A Delsarte–Yudin test of the harmonic frame {0, 1, 4, 14, 16} modulo 21 as a ground state of −r on ℂP⁴

N = 21 pure states of a system with 5 levels act as classical particles. Unit vectors x and y have the distance r = √(1 − |⟨x,y⟩|²). The energy E sums −r over all 210 pairs, and E₀ is its minimum. The candidate is the states with amplitudes ω^(ja)/√5, where ω = exp(2πi/21), a runs over 0, 1, 4, 14, 16, and j = 0, …, 20.

Bounds are rounded outwards (lower ones down, upper ones up).

Among the a, the differences 1, 2, …, 10 modulo 21 occur 1, 1, 1, 1, 1, 1, 1, 1, 1, 1 times. So |Σ ω^(ja)|² = 4, 4, 4, 4, 4, 4, 4, 4, 4, 4 for j = 1, …, 10, and dividing by 25 gives the squared overlaps.

With t = |⟨x,y⟩|², a pair has f(t) = −(1 − t)^(1/2). The zonal polynomials of ℂP⁴ are P₁ = (5t − 1)/4, P₂ = (21t² − 12t + 1)/10, P₃ = (84t³ − 84t² + 21t − 1)/20, … Decimals are calculated from unrounded values, and then rounded.
t | partners n | f | P₁ | P₂ | P₃
4/25 | 20 | −0.91651514 | −1/20 | −239/6250 | 8651/312500
So E/N = ½ Σ n f = −9.1651514. The candidate's structure factors S_k = 1 + Σ n P_k are S₁ = 0, S₂ = 147/625, S₃ = 24276/15625, so it's a 1-design. Any configuration's S_k are sums of squares, and for h = Σ c_k P_k,
2E/N = 21c₀ − h(1) + Σ n (f − h) + Σ_(k≥1) c_k S_k.
A bound needs h ≤ f and c₁, c₂, … ≥ 0.

Equality needs h to touch f at the candidate's value of t, tangentially. That takes degree 1, which the design's strength covers. At t = 4/25, f = −0.91651514 and f′ = 0.54554473, so the tangent is h = −0.89469335 + 0.43643578 P₁. The slack f − h = (t − 4/25)² f⁽²⁾(ξ)/2 is nonnegative, like every derivative of f.

Hence E₀/N ≥ (21c₀ − h(1))/2 ≈ (21 × (−0.89469335) − (−0.45825757))/2. Both slack sums vanish exactly on the candidate, so it is a ground state, and −9.165152 ≤ E₀/N ≤ −9.165151. Newton's products have no negative coefficient on P₁, P₂, …, so the proof works for every f with nonnegative derivatives: the candidate is universally optimal in Cohn and Kumar's sense.